Three electrons in a lattice of four wells, in one dimension

Three electrons (ħ = m = 1) move in the continuum between hard walls at x = ±4, in the potential v(x) = 2 cos(πx). They have the softened Coulomb repulsion w(r) = 1/√(r² + 1). E is the lowest doublet, and E′ the lowest quartet.

Bounds, including those on w, one-electron levels and Onsager's cost, are rounded outwards (lower ones down, upper ones up). Gaps and the percentage recovered come from the printed numbers.

The lowest one-electron levels are:
orbital | free wavenumber | energy to first order in v | certified at least
1 | (1/8)π | 0.077 + 0 | −0.324
2 | (1/4)π | 0.308 + 0 | −0.167
3 | (3/8)π | 0.694 + 0 | 0.035
4 | (1/2)π | 1.234 − 1.000 | 0.142
Dropping w gives E ≥ −2 × 0.324 − 0.167 = −0.815, and w ≥ w(8) ≥ 0.124 for each of three pairs raises that to −0.443.

Onsager: w is positive definite, so the three electrons with countercharges 0.9, 1.1 and 0.9 at −2.75, 0 and 2.75 have energy ≥ 0, self-terms included. In place of their repulsion, v gains 0.9w(|x + 2.75|) + 1.1w(|x|) + 0.9w(|x − 2.75|), at a cost of ½(3 + 0.9² + 1.1² + 0.9²)w(0) + 1.98w(2.75) + 0.81w(5.5) ≤ 3.737. The new levels give E ≥ 2 × 1.137 + 1.233 − 3.737 = −0.230, recovering 48% of w's effect (about 1.22).

A preliminary trial state gives E ≤ 0.41. Bazley's inequality w ≥ P[P(w + c)⁻¹P]⁻¹P − c holds for any projection P and shift c > 0. If P keeps the orbital products with energy under the cutoff 0.41 + 3c, all others stay at or above 0.41, and a finite matrix gives the bound. Projected singly, the pairs in the orbitals (1,1,2), even or odd under exchange, would trade means for harmonic means:
pair | number | ⟨w⟩ | 1/⟨1/(w + 0.7)⟩ − 0.7
(1,1) even | 1 | 0.603 | 0.553
(1,2) odd | 1.5 | 0.512 − 0.163 ≈ 0.349 | 0.332
(1,2) even | 0.5 | 0.512 + 0.163 ≈ 0.675 | 0.628
First order is about −0.815 + 0.603 + 1.5 × 0.349 + 0.5 × 0.675 ≈ 0.649. The cutoff 2.51 keeps 34 doublets and gives 0.404. The best trial state's main configurations in the first eight orbitals have these uncertified weights.
orbitals | energy | in that matrix's lowest state | in the best trial state
(1,1,2) | −2 × 0.324 − 0.167 = −0.815 | 0.5783 | 0.5783
(1,2,3) | −0.324 − 0.167 + 0.035 = −0.456 | 0.2392 | 0.2398
(1,1,4) | −2 × 0.324 + 0.142 = −0.506 | 0.1106 | 0.1102
(1,3,4) | −0.324 + 0.035 + 0.142 = −0.147 | 0.0455 | 0.0452
(2,3,3) | −0.167 + 2 × 0.035 = −0.097 | 0.0137 | 0.0134
(3,3,4) | 2 × 0.035 + 0.142 = 0.212 | 0.0072 | 0.0072
(2,4,4) | −0.167 + 2 × 0.142 = 0.117 | 0.0043 | 0.0043
all others | – | 0.0012 | 0.0016

Rayleigh–Ritz gives upper bounds, and gaps are relative to w's effect, 1.22.
c | cutoff | states | lower | upper | gap | time
0.7 | 2.51 | 34 | 0.4049 | 0.4092 | 0.35% | 40 ms
2 | 6.41 | 118 | 0.40792 | 0.40811 | 0.016% | 60 ms
5 | 15.41 | 429 | 0.4080562 | 0.4080606 | 0.00036% | 0.17 s
So 0.4080562 ≤ E ≤ 0.4080606. The trial state has ⟨Σw⟩ ≈ 1.05 and largest natural occupations 1.7849, 0.9917, 0.2047, 0.0186.

The same method encloses the other state.
state | bound without w | main orbitals and weight | lower | upper | minus E
lowest quartet | −0.456 | (1,2,3), 86% | 0.5243287 | 0.5243299 | [0.1162681, 0.1162737]

Other repulsions give:
w | E | E′ − E
0.1/√(r² + 1) | [−0.67007, −0.67006] | [0.31873, 0.31875]
0.25/√(r² + 1) | [−0.46553, −0.46552] | [0.26679, 0.26681]
0.5/√(r² + 1) | [−0.15037, −0.15036] | [0.19901, 0.19903]
1.5/√(r² + 1) | [0.91025, 0.91026] | [0.07458, 0.07460]